Raising a lower bound a few operators at a time: three Al–H σ bonds of alane with its Al–H2, Al–H3 and Al–H4 bonds stretched to 1.80 Å

Alane (AlH₃, SMILES [AlH3]), with its Al–H2, Al–H3 and Al–H4 bonds stretched from 1.55 to 1.80 Å. We keep 6 electrons in 6 atom-centred combinations of RHF/6-31G orbitals, and freeze the other 10. They are 1 = sp(Al→H2), 2 = s(H2), 3 = sp(Al→H3), 4 = s(H3), 5 = sp(Al→H4), 6 = s(H4).

Let a_p and b_p remove an up and a down electron from orbital p, and E_pq = a_p†a_q + b_p†b_q. Then H = Σ h_pq E_pq + ½ Σ (pq|rs) (E_pq E_rs − δ_qr E_ps) is defined by these rounded integrals, with h_pq = h_qp and (pq|rs) = (qp|rs) = (rs|pq). Any others are set to zero. That can drop small repulsion integrals, apart from their mean field, which we add to h. With that and the rounding, this H is only a model of the active space. Energies are in millihartree.
h11 = −1595, h22 = −1580, h33 = −1595, h44 = −1579, h55 = −1595, h66 = −1579, h12 = −204, h13 = −86, h14 = 1, h15 = −86, h16 = 1, h23 = 1, h24 = −10, h25 = 1, h26 = −10, h34 = −204, h35 = −86, h36 = 1, h45 = 1, h46 = −10, h56 = −204
(11|11) = 390, (11|22) = 336, (11|33) = 311, (11|44) = 226, (11|55) = 311, (11|66) = 226, (22|22) = 758, (22|33) = 226, (22|44) = 166, (22|55) = 226, (22|66) = 166, (33|33) = 390, (33|44) = 336, (33|55) = 311, (33|66) = 226, (44|44) = 758, (44|55) = 226, (44|66) = 166, (55|55) = 390, (55|66) = 336, (66|66) = 758
(12|12) = 9, (13|13) = 36, (14|14) = 3, (15|15) = 36, (16|16) = 3, (23|23) = 3, (25|25) = 3, (34|34) = 9, (35|35) = 36, (36|36) = 3, (45|45) = 3, (56|56) = 9
(11|12) = 12, (11|13) = 24, (11|14) = 3, (11|15) = 24, (11|16) = 3, (11|23) = −5, (11|25) = −5, (11|34) = −5, (11|35) = −16, (11|36) = 6, (11|45) = 6, (11|56) = −5, (22|13) = 16, (22|14) = 4, (22|15) = 16, (22|16) = 4, (22|23) = −20, (22|25) = −20, (22|34) = −7, (22|35) = −25, (22|36) = 8, (22|45) = 8, (22|56) = −7, (33|12) = −5, (33|13) = 24, (33|14) = −5, (33|15) = −16, (33|16) = 6, (33|23) = 3, (33|25) = 6, (33|34) = 12, (33|35) = 24, (33|36) = 3, (33|45) = −5, (33|56) = −5, (44|12) = −7, (44|13) = 16, (44|14) = −20, (44|15) = −25, (44|16) = 8, (44|23) = 4, (44|25) = 8, (44|35) = 16, (44|36) = 4, (44|45) = −20, (44|56) = −7, (55|12) = −5, (55|13) = −16, (55|14) = 6, (55|15) = 24, (55|16) = −5, (55|23) = 6, (55|25) = 3, (55|34) = −5, (55|35) = 24, (55|36) = −5, (55|45) = 3, (55|56) = 12, (66|12) = −7, (66|13) = −25, (66|14) = 8, (66|15) = 16, (66|16) = −20, (66|23) = 8, (66|25) = 4, (66|34) = −7, (66|35) = 16, (66|36) = −20, (66|45) = 4
(12|35) = −6, (13|14) = −4, (13|15) = −15, (13|16) = 6, (13|23) = −4, (13|25) = −3, (13|35) = −15, (13|36) = 6, (13|45) = −3, (13|56) = −6, (14|15) = 6, (14|35) = −3, (15|16) = −4, (15|23) = −3, (15|25) = −4, (15|34) = −6, (15|35) = −15, (15|36) = −3, (15|45) = 6, (16|35) = −3, (23|35) = 6, (25|35) = 6, (35|36) = −4, (35|45) = −4

E₀ is the lowest energy of this finite-basis H for 6 electrons with total spin 0. ⟨H⟩ is linear in the moments γ_pq = ⟨E_pq⟩ and Γ(pq|rs) = ⟨E_pq E_rs⟩ − δ_qr γ_ps, the spin-free one- and two-electron reduced density matrices (RDMs). As H is real, we can take the state to be real, with γ_pq = γ_qp and Γ(pq|rs) = Γ(rs|pq) = Γ(qp|sr). Minimizing ⟨H⟩ over all values of the moments that meet a chosen set of necessary conditions is a semidefinite program, and gives a lower bound (the variational 2-RDM method, or bootstrap).

Our operators are the excitations E_pq, the triplet excitations M_pq = √6 b_p†a_q, the singlet pairs S_pq = b_q a_p + b_p a_q, the triplet pairs T_pq = √6 a_q a_p, the hole pairs S† and T†, and c_p = √2 a_p and c†. The square roots only clear fractions. Averaging a state over all directions of its spin leaves γ and Γ unchanged, so we always do so, for trial states too. Then γ and Γ determine the averages of our operators' products. Normal ordering gives
⟨E_pq†E_rs⟩ = δ_pr γ_qs + Γ(qp|rs)
⟨M_pq†M_rs⟩ = 3δ_pr γ_qs − Γ(qp|rs) − 2Γ(qs|rp)
⟨S_pq†S_rs⟩ = Γ(pr|qs) + Γ(ps|qr)
⟨T_pq†T_rs⟩ = Γ(pr|qs) − Γ(ps|qr)
For holes, add 2δ_pq w_rs + 2δ_rs w_pq − δ_ps w_rq − δ_rq w_ps to each Γ(pq|rs), where w = δ − γ.

The N-representability conditions that we impose are:
- Sum rules, two for the number of electrons and one for the total spin: Σ γ_pp = 6, Σ_r Γ(pq|rr) = 5γ_pq and Σ_r Γ(pr|rq) = −γ_pq.
- Box bounds: 0 ≤ γ_pp ≤ 2, 0 ≤ Γ(pp|qq) ≤ 4, and any other γ is within ±1 and Γ within ±2.
- ⟨A†A⟩ ≥ 0 for each single operator A above.
- The square O†O has ⟨O†O⟩ ≥ 0 for every real combination O of the operators in a chosen basis, so that their moment matrix ⟨A†B⟩ is positive semidefinite. It has a block for each type of operator, and the constant 1 counts as type E. Complete blocks give the P (S, T), Q (S†, T†) and G (E, M) conditions.

This H is small enough to diagonalize, so we do that first. To make a trial state, we take the main kets of the exact lowest state, and optimize and round their amplitudes. This trial state, which we don't normalize, gives an upper bound. In its kets, pq creates the singlet pair a_p†b_q† + a_q†b_p†, and pp creates a_p†b_p†.
ψ = 50|12 34 56⟩ + 44|12 34 66⟩ + 44|12 44 56⟩ + 44|22 34 56⟩ + 39|12 44 66⟩ + 39|22 34 66⟩ + 39|22 44 56⟩ + 34|22 44 66⟩ + 33|12 33 56⟩ + 33|12 34 55⟩ + 32|11 34 56⟩ + 29|11 34 66⟩ + 29|11 44 56⟩ + 29|12 33 66⟩ + 29|12 44 55⟩ + 29|22 33 56⟩ + 29|22 34 55⟩ + 26|11 44 66⟩ + 26|22 33 66⟩ + 26|22 44 55⟩ + 21|11 33 56⟩ + 21|11 34 55⟩ + 21|12 33 55⟩ + 19|11 33 66⟩ + 19|11 44 55⟩ + 19|22 33 55⟩ + 13|11 33 55⟩ − 7|11 26 44⟩ − 7|12 46 55⟩ − 7|22 33 46⟩ − 7|24 33 56⟩ − 7|26 34 55⟩ − 6|11 24 56⟩ − 6|11 24 66⟩ − 6|11 26 34⟩ − 6|12 33 46⟩ − 6|22 46 55⟩ − 6|24 33 66⟩ − 6|26 44 55⟩ + 5|12 36 44⟩ + 5|14 22 56⟩ + 5|14 22 66⟩ + 5|16 22 34⟩ + 5|16 22 44⟩ + 5|22 36 44⟩ − 4|11 24 55⟩ − 4|11 26 33⟩ − 4|11 33 46⟩ − 4|11 46 55⟩ + 4|12 45 66⟩ + 4|22 45 66⟩ + 4|23 44 56⟩ + 4|23 44 66⟩ − 4|24 33 55⟩ + 4|25 34 66⟩ + 4|25 44 66⟩ − 4|26 33 55⟩ − 3|11 23 66⟩ − 3|11 25 44⟩ + 3|11 36 44⟩ + 3|11 45 66⟩ + 3|14 22 55⟩ + 3|16 22 33⟩ − 3|22 33 45⟩ − 3|22 36 55⟩ + 3|23 44 55⟩ + 3|25 33 66⟩ + 2|11 23 46⟩ − 2|11 23 56⟩ − 2|11 25 34⟩ + 2|11 25 46⟩ − 2|12 33 45⟩ + 2|12 35 44⟩ − 2|12 36 55⟩ + 2|13 22 56⟩ + 2|13 22 66⟩ + 2|14 26 33⟩ − 2|14 26 55⟩ − 2|14 33 56⟩ − 2|14 33 66⟩ + 2|15 22 34⟩ + 2|15 22 44⟩ − 2|16 34 55⟩ − 2|16 44 55⟩ + 2|22 35 44⟩ − 2|23 46 55⟩ − 2|25 33 46⟩ + |12 35 66⟩ + |13 44 56⟩ + |15 34 66⟩
Its energy is U ≈ −6795.494, and its correlation energy, counted from the determinant of its most occupied natural orbitals, is 49. The orbitals hold 0.89, 1.11, 0.89, 1.11, 0.89 and 1.11 electrons. By the gap we mean U minus the lower bound, and by a gain or loss a rise or fall of the lower bound. We also solve with complete blocks beforehand, and use that bound and E₀ to judge our progress and decide when to stop.

We start from 61 operators, and add 13 by a quick search that, after each solve, takes the candidate with the highest estimated gain per operator. That gives this basis:
Complete blocks: c, c†
Block E: all but E14, E16, E24, E26, E32, E42, E46, E52, E54, E62, E63 and E64
Block M: M11, M12, M21, M22, M33, M34, M43, M44, M55, M56, M65, M66
Block S: S11, S12, S22, S33, S34, S44, S55, S56, S66
Block S†: S11†, S12†, S13†, S22†, S33†, S34†, S44†, S55†, S56†, S66†
Block T: T12, T34, T56
Block T†: T12†, T34†, T56†
The bound is then −6892.5.

At each step we look for single operators or small groups that would rule out the current minimizer, and shortlist them, mainly by cheap estimates that use ψ. We try each candidate by solving again, and keep the one that raises the bound most per operator. Those that we show or work through are picked afterwards: the winner, and a sample that favours large gains and violations. Choices are made before rounding, and ties or very near ties are broken arbitrarily. Gains, losses and computed bounds follow from the rounded gaps, so a very small gain or loss shows as zero. Moments, matrix entries, weights and other diagnostics are each rounded from unrounded values, so they can disagree in the last digits, or show as zero when small. Numbers are computed in floating point unless they are called proved. Proved bounds are rounded outwards, and the windows between them come from the printed numbers, as do percentages. By the minimizer we mean the optimal moments, taken near their analytic centre if they aren't unique.

In tables, O combines the new operators, and perhaps some already in the basis, so that its square has a negative average at the minimizer.

Steps 1 to 3, showing only what we keep:
step | gap | add | O | ⟨O†O⟩ | in ψ | gain
1 | 97.0 | E52 | E51 − 0.9 E52 − 0.9 E53 | −0.86 | 0.34 | 28.8
2 | 68.2 | E54 | E54 + 0.9 E43 − 0.8 E53 − 0.7 E44 | −0.83 | 0.20 | 14.5
3 | 53.7 | E14 | E13 − E14 − E15 − 0.6 E25 | −0.62 | 0.13 | 9.9

The dual solution is a certificate: it writes ⟨H⟩ as the bound plus nonnegative terms, such as weighted squares. A term's slack is its value in ψ, so the slacks add up to the gap and show where the bound, or ψ, falls short. In a tight certificate, an operator's square can therefore have a large weight only if the operator nearly annihilates ψ. A certificate's split into squares isn't unique, so squares that we quote in different places can come from different splits. If a square averages to −v at the minimizer, forcing it up to zero should raise the bound by about kv²/2, where k is its stiffness. A new operator often gains more than that, since it allows other squares too. One extra solve gives the stiffness of every square: 1/k = gᵀ(∇²Φ)⁻¹g, where g is the gradient of that average with respect to the independent moments, and Φ = −μ Σ log det is the interior-point solver's barrier, summed over the blocks and scalar inequalities, at the central path's point with μ = gap/200.

Step 4. The gap is 43.8. We try 29 candidates, and show 9.
Slack in each block or other part of the certificate, leaving out any that rounds to zero: E 32.8, M 2.7, S 1.1, S† 2.2, T† 0.3, c 3.1, c† 1.6.
(a) The minimizer has Γ(16|56) = −0.25 (0.00 in ψ; coefficient 0 in ⟨H⟩) and Γ(15|56) = 0.21 (0.07 in ψ; coefficient 0 in ⟨H⟩). For A = E16, B = E15, C = E65 and D = E66,
⟨A†A⟩ = γ66 + Γ(16|61) = 0.60
⟨A†B⟩ = γ56 + Γ(15|61) = 0.52, ⟨B†B⟩ = γ55 + Γ(15|51) = 0.50
⟨A†C⟩ = Γ(16|56) = −0.25, ⟨B†C⟩ = Γ(15|56) = 0.21, ⟨C†C⟩ = γ55 + Γ(56|65) = 1.51
⟨A†D⟩ = Γ(16|66) = 0.10, ⟨B†D⟩ = Γ(15|66) = 0.18, ⟨C†D⟩ = γ56 + Γ(56|66) = 1.45, ⟨D†D⟩ = γ66 + Γ(66|66) = 1.55
So O = A − 0.9B + 0.9C − 0.7D has ⟨O†O⟩ = −0.48, against 0.18 in ψ.
Adding E16 would give the enlarged matrix the lowest eigenvalue −0.29, whose eigenvector's square has stiffness 130, which suggests a gain of 5.5. It gains 7.8.
(b) The minimizer has Γ(36|56) = 0.21 (0.00 in ψ; coefficient 0 in ⟨H⟩) and Γ(36|66) = 0.14 (0.02 in ψ; coefficient −40 in ⟨H⟩, counting every term with this moment). For A = M56, B = M66 and C = M63,
⟨A†A⟩ = 3γ66 − 2Γ(55|66) − Γ(56|65) = 1.35
⟨A†B⟩ = −3Γ(56|66) = −1.60, ⟨B†B⟩ = 3γ66 − 3Γ(66|66) = 1.98
⟨A†C⟩ = −3Γ(36|56) = −0.62, ⟨B†C⟩ = 3γ36 − 3Γ(36|66) = −0.43, ⟨C†C⟩ = 3γ33 − 2Γ(33|66) − Γ(36|63) = 1.18
So O = A + 0.8B + 0.6C has ⟨O†O⟩ = −0.67, against 0.48 in ψ.
Adding M63 would give eigenvalue −0.51 and stiffness 0.68, so we expect 0.1. It gains 1.9.
Gains from other candidates: E26 → 0.0; M61 → 3.8; S15 → 2.9; S15†, S35† and S36† → 6.7; S35† → 2.8; T15 and T35 → 5.4; T35 → 1.3.
We keep E16, which moves an electron from s(H4) to sp(Al→H2). The operator E16 − 1.1 E15 takes an electron from the antibonding combination of s(H4) and sp(Al→H4), φ6 − 1.1φ5 (where φ_p is orbital p), which holds only 0.05 electrons. So its square averages to only 0.065 in ψ, against 0.62 for E16 alone. The new certificate has E16 in the square of E15 + 0.8 E66 − 0.6 E16 − 1.73 + …, with weight 41, and its cross terms with E16 supply −39 of the coefficient −40 of Γ(16|66) in ⟨H⟩.

Step 5. The gap is 36.0. We try 30 candidates, and show 11.
(a) The minimizer has Γ(23|35) = −0.14 (0.00 in ψ; coefficient 12 in ⟨H⟩) and Γ(13|35) = 0.06 (−0.03 in ψ; coefficient −30 in ⟨H⟩). For A = E31, B = E35, C = E32 and D = E45,
⟨A†A⟩ = γ11 + Γ(13|31) = 0.50
⟨A†B⟩ = γ15 + Γ(13|35) = 0.20, ⟨B†B⟩ = γ55 + Γ(35|53) = 0.51
⟨A†C⟩ = γ12 + Γ(13|32) = 0.52, ⟨B†C⟩ = γ25 + Γ(23|35) = −0.13, ⟨C†C⟩ = γ22 + Γ(23|32) = 0.61
⟨A†D⟩ = Γ(13|45) = −0.06, ⟨B†D⟩ = Γ(35|54) = −0.40, ⟨C†D⟩ = Γ(23|45) = −0.08, ⟨D†D⟩ = γ55 + Γ(45|54) = 0.38
So O = A − B − 0.9C − 0.8D has ⟨O†O⟩ = −0.48, against 0.085 in ψ.
Adding E32 would give eigenvalue −0.22 and stiffness 84, so we expect 2.0. It gains 5.8.
(b) The minimizer has Γ(13|24) = 0.07 (0.00 in ψ; coefficient 0 in ⟨H⟩) and Γ(12|31) = 0.21 (0.08 in ψ; coefficient 0 in ⟨H⟩). For A = T12, B = T34 and C = T13,
⟨A†A⟩ = Γ(11|22) − Γ(12|21) = 0.05
⟨A†B⟩ = Γ(13|24) − Γ(14|23) = 0.04, ⟨B†B⟩ = Γ(33|44) − Γ(34|43) = 0.04
⟨A†C⟩ = Γ(11|23) − Γ(12|31) = −0.36, ⟨B†C⟩ = Γ(13|34) − Γ(14|33) = 0.22, ⟨C†C⟩ = Γ(11|33) − Γ(13|31) = 1.18
So O = A − 0.8B + 0.4C has ⟨O†O⟩ = −0.23, against 0.078 in ψ.
Adding T13 would give eigenvalue −0.13 and stiffness 260, so we expect 2.2. It gains 1.7.
Gains from other candidates: M51 → 1.2; M53 → 1.0; M54 and M63 → 1.7; M63 → 1.4; S35† → 2.7; S35† and S36† → 2.9; T13 and T24 → 1.7; T15 → 0.3; T35† → 0.7.
We keep E32, which moves an electron from s(H2) to sp(Al→H3). The operator E32 − 1.1 E31 takes an electron from the antibonding combination of s(H2) and sp(Al→H2), φ2 − 1.1φ1, which holds only 0.05 electrons. So its square averages to only 0.074 in ψ, against 0.62 for E32 alone. The new certificate has E32 in the square of E31 − 0.89 E33 − 0.72 E32 − 0.23 E35 + 3.29 + …, with weight 37, and its cross terms with E32 supply all of the coefficient 12 of Γ(23|35) in ⟨H⟩.

Step 6. The gap is 30.2. We try 30 candidates, and show 8.
(a) The minimizer has Γ(36|56) = 0.19 (0.00 in ψ; coefficient 0 in ⟨H⟩) and Γ(36|66) = 0.17 (0.02 in ψ; coefficient −40 in ⟨H⟩). For A = S35†, B = S36† and C = S66†,
⟨A†A⟩ = 2 − γ33 − γ55 + Γ(33|55) + Γ(35|53) = 0.60
⟨A†B⟩ = −γ56 + Γ(33|56) + Γ(35|63) = −0.52, ⟨B†B⟩ = 2 − γ33 − γ66 + Γ(33|66) + Γ(36|63) = 0.50
⟨A†C⟩ = 2Γ(36|56) = 0.38, ⟨B†C⟩ = −2γ36 + 2Γ(36|66) = 0.23, ⟨C†C⟩ = 4 − 4γ66 + 2Γ(66|66) = 0.47
So O = A + B − 0.9C has ⟨O†O⟩ = −0.66, against 0.47 in ψ.
Adding S35† and S36† would give eigenvalue −0.39 and stiffness 0.46, so we expect less than 0.1. They gain 3.1, and separately they gain 3.0 and 1.0.
(b) The minimizer has γ36 = 0.05 (0.01 in ψ; coefficient 2 in ⟨H⟩) and Γ(36|55) = −0.13 (−0.04 in ψ; coefficient −10 in ⟨H⟩). For A = T56† and B = T35†,
⟨A†A⟩ = 6 − 3γ55 − 3γ66 + Γ(55|66) − Γ(56|65) = 0.033
⟨A†B⟩ = 3γ36 + Γ(35|56) − Γ(36|55) = 0.41, ⟨B†B⟩ = 6 − 3γ33 − 3γ55 + Γ(33|55) − Γ(35|53) = 1.81
So O = A − 0.2B has ⟨O†O⟩ = −0.059, against 0.053 in ψ.
Adding T35† would give eigenvalue −0.11 and stiffness 190, so we expect 1.1. It gains 0.8.
(c) The minimizer has Γ(36|56) = 0.19 (0.00 in ψ; coefficient 0 in ⟨H⟩) and Γ(36|66) = 0.17 (0.02 in ψ; coefficient −40 in ⟨H⟩). For A = M56, B = M66 and C = M63,
⟨A†A⟩ = 3γ66 − 2Γ(55|66) − Γ(56|65) = 1.37
⟨A†B⟩ = −3Γ(56|66) = −1.62, ⟨B†B⟩ = 3γ66 − 3Γ(66|66) = 1.96
⟨A†C⟩ = −3Γ(36|56) = −0.56, ⟨B†C⟩ = 3γ36 − 3Γ(36|66) = −0.35, ⟨C†C⟩ = 3γ33 − 2Γ(33|66) − Γ(36|63) = 1.17
So O = A + 0.8B + 0.6C has ⟨O†O⟩ = −0.55, against 0.48 in ψ.
Adding M63 would give eigenvalue −0.39 and stiffness 0.28, so we expect less than 0.1. It gains 1.4.
Gains from other candidates: E62 → 0.0; E63 → 3.3; M54 and M63 → 1.6; S35 → 1.1; S35† → 3.0.
We keep E63, which moves an electron from sp(Al→H3) to s(H4). The operator E63 + 0.9 E53 puts an electron into the bonding combination of s(H4) and sp(Al→H4), φ6 + 0.9φ5, which already holds 1.95 electrons. So its square averages to only 0.051 in ψ, against 0.40 for E63 alone. The new certificate has E63 in the square of E63 + 0.74 E53 − 0.67 E66 + 1.71 + …, with weight 11, and its cross terms with E63 supply −15 of the coefficient −40 of Γ(36|66) in ⟨H⟩.

Step 7. The gap is 26.94. We try 31 candidates, and show 9.
Terms with most slack, taking at most one from each block: the square of E66 + 0.98 E55 + 0.67 E35 − 2.84 + … with weight 60 has 4.2; the square of c5† + 0.94 c1† + 0.94 c3† + 0.89 c6† + … with weight 11 has 1.6.
The off-diagonal moments that lower the minimizer's energy most, relative to ψ, are γ35 = 0.14 (0.10 in ψ; coefficient −172 in ⟨H⟩), γ15 = 0.14 (0.10 in ψ; coefficient −172 in ⟨H⟩), γ13 = 0.14 (0.10 in ψ; coefficient −172 in ⟨H⟩) and Γ(15|44) = 0.17 (0.11 in ψ; coefficient −50 in ⟨H⟩).
add | lowest eigenvector of the enlarged matrix | eigenvalue −v | eigenvector's square in ψ | k | kv²/2 | gain
E42 | 0.6 E42 + 0.4 E52 + 0.3 E45 + 0.3 E31 + … | −0.16 | 0.029 | 0.13 | <0.01 | 0.00
E62 | 0.6 E62 + 0.4 E32 + 0.3 E63 + 0.3 E51 + … | −0.17 | 0.029 | 0.13 | <0.01 | 0.00
E64 | 0.6 E64 + 0.4 E14 + 0.3 E61 + 0.3 E53 + … | −0.17 | 0.029 | 0.13 | <0.01 | 0.00
M13 | 0.4 M21 + 0.4 M12 + 0.4 M34 + 0.2 M13 + … | −0.074 | 0.039 | 190 | 0.52 | 1.07
M31 | 0.4 M43 + 0.4 M12 + 0.4 M34 + 0.2 M31 + … | −0.074 | 0.046 | 190 | 0.52 | 1.07
M53 | 0.4 M65 + 0.4 M56 + 0.4 M34 + 0.2 M53 + … | −0.063 | 0.043 | 190 | 0.38 | 0.78
S13 | 0.4 S56 − 0.4 S22 − 0.4 S44 − 0.3 S13 + … | −0.037 | 0.026 | 750 | 0.51 | 0.68
S15† | 0.5 S11† − 0.4 S34† + 0.4 S55† + 0.3 S15† + … | −0.046 | 0.019 | 680 | 0.72 | 0.91
T15† | 0.8 T56† − 0.6 T12† − 0.2 T15† + … | −0.030 | 0.032 | 350 | 0.16 | 0.11
We keep M13, which moves an electron from sp(Al→H3) to sp(Al→H2) and flips its spin.

Step 8. The gap is 25.87. We try 30 candidates, and show 8.
Slack by part: E 18.8, M 2.8, S 1.1, S† 1.6, c† 1.6.
(a) The minimizer has Γ(44|44) = 0.45 (0.48 in ψ) and Γ(34|44) = 0.534 (0.544 in ψ; coefficient 0 in ⟨H⟩). For A = S44†, B = S34† and C = S15†,
⟨A†A⟩ = 4 − 4γ44 + 2Γ(44|44) = 0.473
⟨A†B⟩ = −2γ34 + 2Γ(34|44) = −0.779, ⟨B†B⟩ = 2 − γ33 − γ44 + Γ(33|44) + Γ(34|43) = 1.292
⟨A†C⟩ = 2Γ(14|54) = 0.045, ⟨B†C⟩ = Γ(13|54) + Γ(14|53) = 0.13, ⟨C†C⟩ = 2 − γ11 − γ55 + Γ(11|55) + Γ(15|51) = 0.60
So O = A + 0.6B − 0.2C has ⟨O†O⟩ = −0.022, against 0.030 in ψ.
Adding S15† would give eigenvalue −0.051 and stiffness 600, so we expect 0.78. It gains 0.99.
(b) The minimizer has Γ(12|15) = 0.11 (0.05 in ψ; coefficient 0 in ⟨H⟩) and Γ(12|13) = 0.10 (0.05 in ψ; coefficient 0 in ⟨H⟩). For A = M21, B = M22, C = M13 and D = M15,
⟨A†A⟩ = 3γ11 − 2Γ(11|22) − Γ(12|21) = 0.753
⟨A†B⟩ = 3γ12 − 3Γ(12|22) = 1.169, ⟨B†B⟩ = 3γ22 − 3Γ(22|22) = 1.957
⟨A†C⟩ = −3Γ(12|13) = −0.299, ⟨B†C⟩ = −2Γ(12|23) − Γ(13|22) = −0.05, ⟨C†C⟩ = 3γ33 − 2Γ(11|33) − Γ(13|31) = 1.51
⟨A†D⟩ = −3Γ(12|15) = −0.316, ⟨B†D⟩ = −2Γ(12|25) − Γ(15|22) = 0.00, ⟨C†D⟩ = 3γ35 − 2Γ(11|35) − Γ(13|51) = 0.16, ⟨D†D⟩ = 3γ55 − 2Γ(11|55) − Γ(15|51) = 1.52
So O = A − 0.6B + 0.2C + 0.2D has ⟨O†O⟩ = −0.045, against 0.052 in ψ.
Adding M15 would give eigenvalue −0.10 and stiffness 220, so we expect 1.1. It gains 1.53.
Gains from other candidates: E26 → 0.00; E62 → 0.00; E64 → 0.00; M14 → 0.26; M31 → 1.24; T13† → 0.01.
We keep M15, which moves an electron from sp(Al→H4) to sp(Al→H2) and flips its spin.

Step 9. The gap is 24.34. We try 30 candidates.
As a check, we then solve for each operator not yet in block M, with these gains: M14 → 0.19; M16 → 0.19; M23 → 0.16; M24 → 0.00; M25 → 0.21; M26 → 0.00; M31 → 1.22; M32 → 0.04; M35 → 1.25; M36 → 0.85; M41 → 0.35; M42 → 0.00; M45 → 0.49; M46 → 0.00; M51 → 1.00; M52 → 0.05; M53 → 0.76; M54 → 0.30; M61 → 0.40; M62 → 0.00; M63 → 0.28; M64 → 0.00.
And for each not yet in block S: S13 → 0.29; S14 → 0.10; S15 → 0.22; S16 → 0.04; S23 → 0.00; S24 → 0.00; S25 → 0.00; S26 → 0.00; S35 → 0.43; S36 → 0.09; S45 → 0.20; S46 → 0.00.
And for each not yet in block S†: S14† → 0.05; S15† → 1.53; S16† → 0.05; S23† → 0.00; S24† → 0.00; S25† → 0.30; S26† → 0.00; S35† → 0.58; S36† → 0.07; S45† → 0.18; S46† → 0.00.
The best of these is also the best of our candidates. We keep S15†, which puts a singlet pair into sp(Al→H2) and sp(Al→H4). The new certificate has S15† in the square of S11† + 0.73 S12† − 0.56 S44† + 0.35 S15† + 0.31 S55† + …, with weight 23, and its cross terms with S15† supply −42 of the coefficient −172 of γ15 in ⟨H⟩.

Step 10. The gap is 22.81. We try 30 candidates, and show 13.
(a) The minimizer has Γ(35|65) = 0.11 (0.06 in ψ; coefficient 0 in ⟨H⟩) and Γ(55|66) = 0.66 (0.63 in ψ). For A = M56, B = M66, C = M35 and D = M15,
⟨A†A⟩ = 3γ66 − 2Γ(55|66) − Γ(56|65) = 1.374
⟨A†B⟩ = −3Γ(56|66) = −1.607, ⟨B†B⟩ = 3γ66 − 3Γ(66|66) = 1.967
⟨A†C⟩ = −3Γ(35|65) = −0.32, ⟨B†C⟩ = −Γ(35|66) − 2Γ(36|65) = −0.04, ⟨C†C⟩ = 3γ55 − 2Γ(33|55) − Γ(35|53) = 1.51
⟨A†D⟩ = −3Γ(15|65) = −0.26, ⟨B†D⟩ = −Γ(15|66) − 2Γ(16|65) = 0.01, ⟨C†D⟩ = −2Γ(13|55) − Γ(15|53) = −0.24, ⟨D†D⟩ = 3γ55 − 2Γ(11|55) − Γ(15|51) = 1.52
So O = A + 0.8B + 0.3C + 0.2D has ⟨O†O⟩ = −0.082, against 0.060 in ψ.
Adding M35 would give eigenvalue −0.11 and stiffness 220, so we expect 1.3. It gains 1.80.
(b) The minimizer has Γ(55|66) = 0.66 (0.63 in ψ) and Γ(35|65) = 0.11 (0.06 in ψ; coefficient 0 in ⟨H⟩). For A = M65, B = M56 and C = M53,
⟨A†A⟩ = 3γ55 − 2Γ(55|66) − Γ(56|65) = 0.734
⟨A†B⟩ = −3Γ(56|56) = −0.979, ⟨B†B⟩ = 3γ66 − 2Γ(55|66) − Γ(56|65) = 1.374
⟨A†C⟩ = −3Γ(35|65) = −0.322, ⟨B†C⟩ = 3γ36 − Γ(35|56) − 2Γ(36|55) = 0.040, ⟨C†C⟩ = 3γ33 − 2Γ(33|55) − Γ(35|53) = 1.51
So O = A + 0.7B + 0.2C has ⟨O†O⟩ = −0.021, against 0.060 in ψ.
Adding M53 would give eigenvalue −0.11 and stiffness 220, so we expect 1.3. It gains 1.80.
Gains from other candidates: E42 → 0.00; E62 → 0.00; M31 → 0.86; M36 → 1.31; M54 → 1.31; M54 and M63 → 1.64; S35 → 0.41; S36 → 0.14; S35† → 1.02; T13 → 0.01; T35 → 0.01.
We keep M35, which moves an electron from sp(Al→H4) to sp(Al→H3) and flips its spin.

Step 11. The gap is 21.01. We try 31 candidates, and show 7.
(a) The minimizer has Γ(22|22) = 0.462 (0.487 in ψ) and Γ(12|22) = 0.534 (0.546 in ψ; coefficient 0 in ⟨H⟩). For A = S22†, B = S12† and C = S35†,
⟨A†A⟩ = 4 − 4γ22 + 2Γ(22|22) = 0.502
⟨A†B⟩ = −2γ12 + 2Γ(12|22) = −0.790, ⟨B†B⟩ = 2 − γ11 − γ22 + Γ(11|22) + Γ(12|21) = 1.250
⟨A†C⟩ = 2Γ(23|25) = 0.046, ⟨B†C⟩ = Γ(13|25) + Γ(15|23) = 0.117, ⟨C†C⟩ = 2 − γ33 − γ55 + Γ(33|55) + Γ(35|53) = 0.60
So O = A + 0.6B − 0.2C has ⟨O†O⟩ = −0.018, against 0.029 in ψ.
Adding S35† would give eigenvalue −0.055 and stiffness 520, so we expect 0.79. It gains 1.36.
(b) The minimizer has Γ(23|62) = −0.09 (−0.01 in ψ; coefficient 0 in ⟨H⟩) and Γ(13|51) = 0.02 (−0.03 in ψ; coefficient −30 in ⟨H⟩). For A = E32, B = E51, C = E62 and D = E31,
⟨A†A⟩ = γ22 + Γ(23|32) = 0.61
⟨A†B⟩ = Γ(15|32) = −0.079, ⟨B†B⟩ = γ11 + Γ(15|51) = 0.51
⟨A†C⟩ = Γ(23|62) = −0.091, ⟨B†C⟩ = Γ(15|62) = −0.477, ⟨C†C⟩ = γ22 + Γ(26|62) = 0.52
⟨A†D⟩ = γ12 + Γ(13|32) = 0.513, ⟨B†D⟩ = Γ(13|51) = 0.022, ⟨C†D⟩ = Γ(13|62) = 0, ⟨D†D⟩ = γ11 + Γ(13|31) = 0.50
So O = A + B + C − 0.9D has ⟨O†O⟩ = −0.21, against 0.17 in ψ.
Adding E62 would give eigenvalue −0.14 and stiffness 0.10, so we expect less than 0.01. It gains 0.00. The new minimizer satisfies this square mainly by moving Γ(23|62) from −0.09 to 0.11.
Gains from other candidates: M53 → 2.10; M54 → 1.75; S13 → 0.13; S35 → 0.37; T35 → 0.01.
We keep M53, which moves an electron from sp(Al→H3) to sp(Al→H4) and flips its spin. The new certificate has M53 in the square of M66 + 0.91 M55 − 0.62 M34 − 0.23 M53 + …, with weight 25, and its cross terms with M53 supply −32 of the coefficient −172 of γ35 in ⟨H⟩.

Step 12. The gap is 18.91. We try 30 candidates, and show 7.
Terms with most slack: the square of E44 − 0.76 E15 − 0.74 E66 + 0.74 E13 + … with weight 29 has 3.1; the square of S11† + 0.73 S12† + 0.61 S44† + 0.6 S66† + … with weight 31 has 1.2.
Off the diagonal, the energy is lowered most by γ15 = 0.128 (0.099 in ψ; coefficient −172 in ⟨H⟩), γ13 = 0.128 (0.099 in ψ; coefficient −172 in ⟨H⟩) and γ35 = 0.123 (0.098 in ψ; coefficient −172 in ⟨H⟩).
add | eigenvector | −v | in ψ | k | kv²/2 | gain
E42 | 0.6 E42 + 0.3 E52 + 0.3 E31 + 0.3 E36 + … | −0.14 | 0.027 | 0.086 | <0.01 | 0.00
E62 | 0.6 E62 + 0.3 E32 + 0.3 E51 + 0.3 E54 + … | −0.14 | 0.027 | 0.086 | <0.01 | 0.00
M31 | 0.5 M55 − 0.4 M44 − 0.4 M56 + 0.2 M31 + … | −0.041 | 0.027 | 570 | 0.48 | 0.87
M51 | 0.5 M33 − 0.4 M66 − 0.4 M34 + 0.2 M51 + … | −0.041 | 0.026 | 570 | 0.48 | 0.87
S35 | 0.4 S33 + 0.4 S55 + 0.4 S12 − 0.3 S35 + … | −0.013 | 0.012 | 470 | 0.04 | 0.07
S35† | 0.6 S12† + 0.4 S22† − 0.3 S35† − 0.3 S33† + … | −0.061 | 0.030 | 340 | 0.63 | 0.90
T15† | 0.7 T56† − 0.6 T12† − 0.2 T34† − 0.1 T15† | −0.0086 | 0.027 | 230 | 0.01 | 0.01
We keep S35†, which puts a singlet pair into sp(Al→H3) and sp(Al→H4). The new certificate has S35† in the square of S33† + S55† + 0.76 S34† + 0.48 S35† + …, with weight 10, and its cross terms with S35† supply −39 of the coefficient −172 of γ35 in ⟨H⟩.

Step 13. The gap is 18.01. We try 31 candidates, and show 9.
(a) The minimizer has Γ(33|44) = 0.653 (0.631 in ψ) and Γ(13|43) = 0.087 (0.055 in ψ; coefficient 0 in ⟨H⟩). For A = M43, B = M44, C = M31 and D = M35,
⟨A†A⟩ = 3γ33 − 2Γ(33|44) − Γ(34|43) = 0.760
⟨A†B⟩ = 3γ34 − 3Γ(34|44) = 1.177, ⟨B†B⟩ = 3γ44 − 3Γ(44|44) = 1.946
⟨A†C⟩ = −3Γ(13|43) = −0.261, ⟨B†C⟩ = −Γ(13|44) − 2Γ(14|43) = 0.06, ⟨C†C⟩ = 3γ11 − 2Γ(11|33) − Γ(13|31) = 1.53
⟨A†D⟩ = −3Γ(34|35) = −0.21, ⟨B†D⟩ = −2Γ(34|45) − Γ(35|44) = 0.02, ⟨C†D⟩ = 3γ15 − Γ(13|35) − 2Γ(15|33) = 0.15, ⟨D†D⟩ = 3γ55 − 2Γ(33|55) − Γ(35|53) = 1.52
So O = A − 0.6B + 0.2C + 0.1D has ⟨O†O⟩ = −0.033, against 0.035 in ψ.
Adding M31 would give eigenvalue −0.059 and stiffness 420, so we expect 0.73. It gains 1.28.
(b) The minimizer has Γ(55|66) = 0.653 (0.627 in ψ) and Γ(15|65) = 0.087 (0.055 in ψ; coefficient 0 in ⟨H⟩). For A = M65, B = M66 and C = M51,
⟨A†A⟩ = 3γ55 − 2Γ(55|66) − Γ(56|65) = 0.760
⟨A†B⟩ = 3γ56 − 3Γ(56|66) = 1.1772, ⟨B†B⟩ = 3γ66 − 3Γ(66|66) = 1.946
⟨A†C⟩ = −3Γ(15|65) = −0.261, ⟨B†C⟩ = −Γ(15|66) − 2Γ(16|65) = 0.056, ⟨C†C⟩ = 3γ11 − 2Γ(11|55) − Γ(15|51) = 1.53
So O = A − 0.6B + 0.2C has ⟨O†O⟩ = −0.0087, against 0.042 in ψ.
Adding M51 would give eigenvalue −0.059 and stiffness 420, so we expect 0.73. It gains 1.28.
Gains from other candidates: E46 → 0.00; M23 → 0.12; M32 → 0.19; S13 → 0.16; T35 → 0.08; T14† and T35† → 0.02; T15† and T35† → 0.13.
We keep M31, which moves an electron from sp(Al→H2) to sp(Al→H3) and flips its spin. The new certificate has M31 in the square of M44 − 0.79 M55 + 0.68 M33 − 0.23 M31 + …, with weight 16, and its cross terms with M31 supply 15 of the coefficient 48 of Γ(13|33) in ⟨H⟩.

Step 14. The gap is 16.73. We try 30 candidates, and show 10.
Slack by part: E 8.4, M 3.6, S 0.6, S† 2.8, c† 1.3.
add | eigenvector | −v | in ψ | k | kv²/2 | gain
E24 | 0.6 E24 + 0.4 E54 + 0.3 E13 − 0.3 E53 + … | −0.13 | 0.027 | 0.080 | <0.01 | 0.00
E42 | 0.6 E42 + 0.3 E36 + 0.3 E31 + 0.3 E52 + … | −0.13 | 0.027 | 0.076 | <0.01 | 0.00
E46 | 0.6 E46 + 0.4 E16 + 0.3 E35 + 0.3 E32 + … | −0.12 | 0.028 | 0.078 | <0.01 | 0.00
M23 | 0.5 M23 + 0.5 M65 + 0.4 M13 − 0.4 M66 + … | −0.12 | 0.042 | 0.024 | <0.01 | 0.01
M25 | 0.5 M43 + 0.5 M25 + 0.4 M15 − 0.4 M44 + … | −0.13 | 0.041 | 0.024 | <0.01 | 0.08
M51 | 0.5 M65 + 0.4 M12 − 0.4 M66 + 0.2 M51 + … | −0.072 | 0.034 | 320 | 0.83 | 1.10
M54 | 0.5 M53 − 0.4 M54 − 0.3 M21 + 0.3 M22 + … | −0.10 | 0.033 | 0.064 | <0.01 | 0.06
S15 | 0.5 S34 + 0.5 S55 − 0.3 S44 − 0.3 S15 + … | −0.030 | 0.015 | 530 | 0.24 | 0.22
S16 | 0.6 S55 − 0.4 S33 + 0.3 S11 − 0.3 S16 + … | −0.036 | 0.023 | 0.52 | <0.01 | 0.04
T35 | 0.7 T56 − 0.6 T34 + 0.2 T12 − 0.2 T35 | −0.013 | 0.015 | 240 | 0.02 | 0.01
We keep M51, which moves an electron from sp(Al→H2) to sp(Al→H4) and flips its spin.

Step 15. The gap is 15.63. We try 48 candidates, and show 7.
Gains from some candidates: E24 → 0.00; E62 → 0.00; M16 → 0.10; M36, M45 and M63 → 0.45; M52 → 0.10; S14†, S24† and S45† → 0.09; S24† → 0.00.
A larger group can help where its members can't. So when progress is slow, we may also add many of a block's operators at once, and repeatedly drop those that the certificate needs least. Of the groups along the way that are small enough for one step (never over 14) and keep over 15% of the gain that the pruning starts with, we take the one that gains most per operator. Blocks that are hardly violated or lack fewer than four operators are left out. A dash means that the operators added gain too little to be worth pruning, or that pruning left no such group.
block | lowest eigenvalue if complete | missing operators | gain from all | group left by pruning | its gain | per operator
E | −0.14 | 6 | 2.05 | E24, E26, E42, E46, E62, E64 | 2.05 | 0.34
M | −0.35 | 18 | 3.31 | M14, M16, M23, M25, M41, M45, M54, M61 | 2.41 | 0.30
S | −0.17 | 12 | 1.42 | S13, S15, S35 | 0.38 | 0.13
S† | −0.15 | 9 | 1.64 | S14†, S16†, S23†, S24†, S25†, S26†, S36†, S45†, S46† | 1.64 | 0.18
T | −0.072 | 12 | 0.26 | – | – | –
T† | −0.14 | 12 | 0.28 | – | – | –
We keep E24, E26, E42, E46, E62 and E64.

Step 16. The gap is 13.58. We try 49 candidates, and show 6.
Terms with most slack: the square of E44 + 0.81 E33 + 0.79 E66 − 3.63 + … with weight 125 has 1.9; the square of M66 − 0.97 M21 + 0.91 M44 − 0.91 M43 + … with weight 16 has 1.1.
Off the diagonal, the energy is lowered most by γ35 = 0.122 (0.098 in ψ; coefficient −172 in ⟨H⟩), γ15 = 0.122 (0.099 in ψ; coefficient −172 in ⟨H⟩) and γ13 = 0.122 (0.099 in ψ; coefficient −172 in ⟨H⟩).
Gains from some candidates: M14 → 0.13; S16 → 0.07; S14† → 0.17; S23†, S25† and S46† → 0.51; S36† → 0.17; T16 and T25 → 0.05.
We again try pruning whole blocks.
block | lowest eigenvalue if complete | missing operators | gain from all | group left by pruning | its gain | per operator
M | −0.070 | 18 | 1.57 | M36, M45, M54, M61, M63 | 0.69 | 0.14
S | −0.045 | 12 | 1.10 | S13, S15, S35 | 0.38 | 0.13
S† | −0.038 | 9 | 1.25 | S14†, S25†, S45† | 0.60 | 0.20
T | −0.034 | 12 | 0.30 | – | – | –
T† | −0.013 | 12 | 0.03 | – | – | –
We keep S14†, S25† and S45†.

With 23 operators added, the bound is −6808.47 and the gap is 12.98. We stop here, after trying two more steps and undoing them, because they gain little per operator. The first one's best candidate, S23†, would gain only 0.15. Adding many operators at once and pruning them gives no better small group.

To judge what completing one block would gain, we can add up kv²/2 over the negative eigenvectors that it would have at the last minimizer:
block | lowest eigenvalue | Σ kv²/2 | gain
M | −0.079 | 0.48 | 1.56
S | −0.041 | 0.46 | 0.85
S† | −0.044 | 0.39 | 0.65
T | −0.026 | 0.21 | 0.18
T† | −0.0064 | 0.02 | 0.04
Completing every block, which gives all of P, Q and G, would leave a gap of 10.29. Adding the T1 and T2 conditions as well, ⟨O†O + OO†⟩ ≥ 0 for every cubic O, would leave 3.26.

To see which of the first 15 choices still matter, we take each out of the final basis in turn:
operators | gain when added | loss if removed now
E52 | 28.8 | 2.60
E54 | 14.5 | 2.35
E14 | 9.9 | 1.46
E16 | 7.8 | 2.96
E32 | 5.8 | 2.03
E63 | 3.3 | 1.51
M13 | 1.07 | 0.90
M15 | 1.53 | 0.95
S15† | 1.53 | 0.87
M35 | 1.80 | 0.97
M53 | 2.10 | 0.83
S35† | 0.90 | 0.85
M31 | 1.28 | 1.03
M51 | 1.10 | 0.86
E24, E26, E42, E46, E62, E64 | 2.05 | 2.54

The sum-of-squares certificate for the conditions that we chose, rounded to rational numbers and verified in exact arithmetic, proves E₀ ≥ −6808.48. These are some of its main squares:
weight | operator | slack
405 | E44 + 0.7 E33 + 0.5 E66 − 2.99 + … | 0.8
299 | E66 + 0.62 E55 + 0.2 E33 − 2.02 + … | 0.6
60 | M55 + 0.58 M66 + 0.47 M33 + 0.47 M44 + … | 0.6
46 | S56† + 0.73 S55† + 0.6 S66† + 0.18 S15† + … | 0.7
43 | M33 + 0.54 M44 + 0.38 M43 + 0.28 M66 + … | 0.6
37 | S33† + 0.85 S34† + 0.26 S13† + 0.24 S35† + … | 0.6
The sum E33 + E44 counts the electrons in sp(Al→H3) and s(H3) together, and that number fluctuates much less than its parts: its variance is 0.022 in ψ, against 0.36 for E44 alone.

With the trial state, we have proved −6808.48 ≤ E₀ ≤ −6795.49, a window of 12.99, or 27% of ψ's correlation energy. Our earlier diagonalization gave E₀ ≈ −6798.70, so the lower bound is off by 9.78 and the upper by 3.21.